A particle in a convex hexagon

The vertices are A(0, 0), B(9, 0), C(9, 6), D(4, 5), E(1, 4) and F(0, 1). Bound the lowest eigenvalue λ of the continuum −∇² with hard walls.

Bounds are rounded outwards (lower ones down, upper ones up), and mean energies are rounded up. Gaps and errors come from the printed bounds.

Each side has a linear function d that vanishes on it, and a point's distance from it is d/|∇d|.

side | function | length | value at (6, 3) | length/distance
AB | d₁ = y | 9 | 3 | 3
BC | d₂ = 9 − x | 6 | 3 | 2
CD | d₃ = x + 21 − 5y | √26 | 12 | 13/6
DE | d₄ = x + 11 − 3y | √10 | 8 | 5/4
EF | d₅ = 3x + 1 − y | √10 | 16 | 5/8
FA | d₆ = x | 1 | 6 | 1/6

The area is S = 43.5, the perimeter P = 27.424, and the last column adds up to Q = 9.2083. As 5d₁ + d₂ + d₃ = 30, the inradius is R ≤ 30/(5 + 1 + √26) ≤ 2.703. With j = 2.4048255… the first zero of J₀, the classical inequalities for convex regions give:

name | inequality | bound
Hersch | λ ≥ (π/2R)² | 0.3377
Makai | λ ≥ (πP/4S)² | 0.2451
Faber–Krahn | λ ≥ πj²/S | 0.4176
Pólya–Szegő | λ ≤ j²Q/2S | 0.6122
Pólya | λ ≤ (πP/2S)² | 0.9807

Next, |∇ψ|² = (1/18)(∂xψ − 3∂yψ)² + (8/9)(∂xψ)² + (1/18)(∂xψ + 3∂yψ)². The longest chords in these directions are (15/8)×(1, −3) (between B and (57/8, 45/8)), 9×(1, 0) (between F and (9, 1)) and 2×(1, 3) (between C and (7, 0)). On a chord t×v, the squared derivative along v costs at least π²/t², so λ ≥ π²(32/2025 + 8/729 + 1/72) ≥ 0.4013.

Barta's bound is the infimum of −∇²φ/φ for a positive φ. With φ = d₁ d₂ d₃^0.9 d₄^0.1 d₅^0.3 d₆^0.7 that ratio is

2.34/d₃² + 0.9/d₄² + 2.1/d₅² + 0.21/d₆² + 9/(d₁d₃) + 0.6/(d₁d₄) + 0.6/(d₁d₅) + 1.8/(d₂d₃) + 0.2/(d₂d₄) + 1.8/(d₂d₅) + 1.4/(d₂d₆) − 2.88/(d₃d₄) − 4.32/(d₃d₅) − 1.26/(d₃d₆) − 0.36/(d₄d₅) − 0.14/(d₄d₆) − 1.26/(d₅d₆).

Exact Bernstein coefficients on 23 triangles show it to be at least 0.405. At (5.2, 2.7), where d = (2.7, 3.8, 12.7, 8.1, 13.9, 5.2), it is 0.4060. This bound is below Faber–Krahn's.

Crouzeix–Raviart elements prove λ₂ ≥ 0.939, so Temple's bound is mean − variance/(0.939 − mean). The trial states are d₁d₂d₃d₄d₅d₆ times a polynomial. The mean energy and variance below belong to the polynomial that is best for Temple, and Rayleigh's upper bound has its own.

degree | terms | mean | variance | Temple | Rayleigh | gap/Rayleigh | time
0 | 1 | 0.7660 | 0.436 | no bound | 0.7660 | – | 5 ms
1 | 3 | 0.6164 | 0.16813 | 0.0952 | 0.6056 | 84% | 5 ms
2 | 6 | 0.6074 | 0.12215 | 0.2390 | 0.5623 | 57% | 7 ms
4 | 15 | 0.6090 | 0.11757 | 0.2527 | 0.5357 | 53% | 10 ms
6 | 28 | 0.6095 | 0.1086 | 0.2799 | 0.5265 | 47% | 20 ms
8 | 45 | 0.6133 | 0.09782 | 0.3129 | 0.5229 | 40% | 30 ms

Lehmann–Goerisch with 631 quintic finite-element functions gives 0.5198444 ≤ λ ≤ 0.5198447. Measured from the latter, Temple's error at degree 8 is about 68 times Rayleigh's. At D, with 172.9°, ψ grows as r^1.04, but these polynomials as r².